The curvature of the energy in N for hard-core bosons on a graph of six sites and nine bonds

The bonds ⟨ij⟩ are 1–2, 1–3, 2–3, 2–4, 2–5, 2–6, 3–4, 3–5, 3–6. N bosons, at most one to a site, have H = Σ [V nᵢnⱼ − t(bᵢ†bⱼ + bⱼ†bᵢ)]. With E(N) the lowest eigenvalue, is G = E(N + 1) + E(N − 1) − 2E(N) positive?
  (a) N = 2; t = 1; V = 8 on 2–3 and 4 elsewhere
  (b) N = 2; t = 1; V = 4
  (c) N = 2; t = 1; V = 2

Bounds are rounded outwards (lower ones down, upper ones up). Percentages come from the rounded numbers as printed.

(a) Take N = 1. No off-diagonal element is positive, so by Perron–Frobenius some ground state is nonnegative and has every symmetry. Up to the site permutations (1 4 5 6), (1 4) and (2 3), the amplitudes (with their weights) are ψ₁ on 100000 (4), ψ₂ on 010000 (2). The weight w counts the configurations that share an amplitude. H is symmetric for the squared norm Σ wψ², and ⟨H⟩ = Σ wψ(Hψ)/Σ wψ². On the amplitudes, H acts as
  (Hψ)₁ = −2ψ₂
  (Hψ)₂ = −4ψ₁ − ψ₂
For any positive ψ, the lowest level is a weighted average of the entry-by-entry ratios Hψ/ψ, as the overlap of ψ with that nonnegative ground state shows. So the least ratio is a lower bound (Barta), while ⟨H⟩ is an upper bound. ψ = (16, 27) gives Hψ = (−54, −91), with ratios of about −3.375, −3.37. The least gives E(1) ≥ −27/8 = −3.375, and ⟨H⟩ = (−3456 − 4914)/(1024 + 1458) = −4185/1241 ≤ −3.3722.

Take N = 2. The amplitudes (with their weights) are ψ₁ on 110000 (8), ψ₂ on 100100 (6), ψ₃ on 011000 (1). Now
  (Hψ)₁ = 3ψ₁ − 3ψ₂ − ψ₃
  (Hψ)₂ = −4ψ₁
  (Hψ)₃ = −8ψ₁ + 8ψ₃
ψ = (17, 27, 13) gives Hψ = (−43, −68, −32), with ratios of about −2.53, −2.52, −2.46. The least gives E(2) ≥ −43/17 ≥ −2.5295, and ⟨H⟩ = (−5848 − 11016 − 416)/(2312 + 4374 + 169) = −1152/457 ≤ −2.5207.

Take N = 3. The amplitudes (with their weights) are ψ₁ on 111000 (4), ψ₂ on 110100 (12), ψ₃ on 100110 (4). Now
  (Hψ)₁ = 16ψ₁ − 6ψ₂
  (Hψ)₂ = −2ψ₁ + 7ψ₂ − 2ψ₃
  (Hψ)₃ = −6ψ₂
ψ = (3, 8, 31) gives Hψ = (0, −12, −48), with ratios of about 0, −1.5, −1.55. The least gives E(3) ≥ −48/31 ≥ −1.5484, and ⟨H⟩ = (−1152 − 5952)/(36 + 768 + 3844) = −888/581 ≤ −1.5283.

Hence G ≥ −1.5484 − 3.375 − 2·(−2.5207) = 0.118 and G ≤ −1.5283 − 3.3722 − 2·(−2.5295) = 0.1585, a range of 29% of the uncertified numerical value 0.140. So G > 0, and at any chemical potential μ strictly between 0.8543 and 0.9723, E − μN is lower at N = 2 than at 1 or 3.

(b) Take N = 1. Up to the site permutations (1 4 5 6), (1 4) and (2 3), the amplitudes (with their weights) are ψ₁ on 100000 (4), ψ₂ on 010000 (2). Now
  (Hψ)₁ = −2ψ₂
  (Hψ)₂ = −4ψ₁ − ψ₂
ψ = (16, 27) gives Hψ = (−54, −91), with ratios of about −3.375, −3.37. The least gives E(1) ≥ −27/8 = −3.375, and ⟨H⟩ = (−3456 − 4914)/(1024 + 1458) = −4185/1241 ≤ −3.3722.

Take N = 2. The amplitudes (with their weights) are ψ₁ on 110000 (8), ψ₂ on 100100 (6), ψ₃ on 011000 (1). Now
  (Hψ)₁ = 3ψ₁ − 3ψ₂ − ψ₃
  (Hψ)₂ = −4ψ₁
  (Hψ)₃ = −8ψ₁ + 4ψ₃
ψ = (10, 15, 12) gives Hψ = (−27, −40, −32), with ratios of about −2.7, −2.67, −2.67. The least gives E(2) ≥ −27/10 = −2.7, and ⟨H⟩ = (−2160 − 3600 − 384)/(800 + 1350 + 144) = −3072/1147 ≤ −2.6782.

Take N = 3. The amplitudes (with their weights) are ψ₁ on 111000 (4), ψ₂ on 110100 (12), ψ₃ on 100110 (4). Now
  (Hψ)₁ = 12ψ₁ − 6ψ₂
  (Hψ)₂ = −2ψ₁ + 7ψ₂ − 2ψ₃
  (Hψ)₃ = −6ψ₂
ψ = (4, 9, 34) gives Hψ = (−6, −13, −54), with ratios of about −1.5, −1.44, −1.59. The least gives E(3) ≥ −27/17 ≥ −1.5883, and ⟨H⟩ = (−96 − 1404 − 7344)/(64 + 972 + 4624) = −2211/1415 ≤ −1.5625.

Hence G ≥ −1.5883 − 3.375 − 2·(−2.6782) = 0.3931 and G ≤ −1.5625 − 3.3722 − 2·(−2.7) = 0.4653, a range of 17% of the numerical value 0.421. So G > 0, and at any chemical potential μ strictly between 0.6968 and 1.0899, E − μN is lower at N = 2 than at 1 or 3.

(c) Take N = 1. Up to the site permutations (1 4 5 6), (1 4) and (2 3), the amplitudes (with their weights) are ψ₁ on 100000 (4), ψ₂ on 010000 (2). Now
  (Hψ)₁ = −2ψ₂
  (Hψ)₂ = −4ψ₁ − ψ₂
ψ = (16, 27) gives Hψ = (−54, −91), with ratios of about −3.375, −3.37. The least gives E(1) ≥ −27/8 = −3.375, and ⟨H⟩ = (−3456 − 4914)/(1024 + 1458) = −4185/1241 ≤ −3.3722.

Take N = 2. The amplitudes (with their weights) are ψ₁ on 110000 (8), ψ₂ on 100100 (6), ψ₃ on 011000 (1). Now
  (Hψ)₁ = ψ₁ − 3ψ₂ − ψ₃
  (Hψ)₂ = −4ψ₁
  (Hψ)₃ = −8ψ₁ + 2ψ₃
ψ = (22, 24, 31) gives Hψ = (−81, −88, −114), with ratios of about −3.68, −3.67, −3.68. The least gives E(2) ≥ −81/22 ≥ −3.6819, and ⟨H⟩ = (−14256 − 12672 − 3534)/(3872 + 3456 + 961) ≤ −3.6749.

Take N = 3. The amplitudes (with their weights) are ψ₁ on 111000 (4), ψ₂ on 110100 (12), ψ₃ on 100110 (4). Now
  (Hψ)₁ = 6ψ₁ − 6ψ₂
  (Hψ)₂ = −2ψ₁ + 3ψ₂ − 2ψ₃
  (Hψ)₃ = −6ψ₂
ψ = (11, 16, 35) gives Hψ = (−30, −44, −96), with ratios of about −2.73, −2.75, −2.74. The least gives E(3) ≥ −11/4 = −2.75, and ⟨H⟩ = (−1320 − 8448 − 13440)/(484 + 3072 + 4900) = −2901/1057 ≤ −2.7445.

Hence G ≥ −2.75 − 3.375 − 2·(−3.6749) = 1.2248 and G ≤ −2.7445 − 3.3722 − 2·(−3.6819) = 1.2471, a range of 1.8% of the numerical value 1.233. So G > 0, and at any chemical potential μ strictly between −0.2999 and 0.9249, E − μN is lower at N = 2 than at 1 or 3.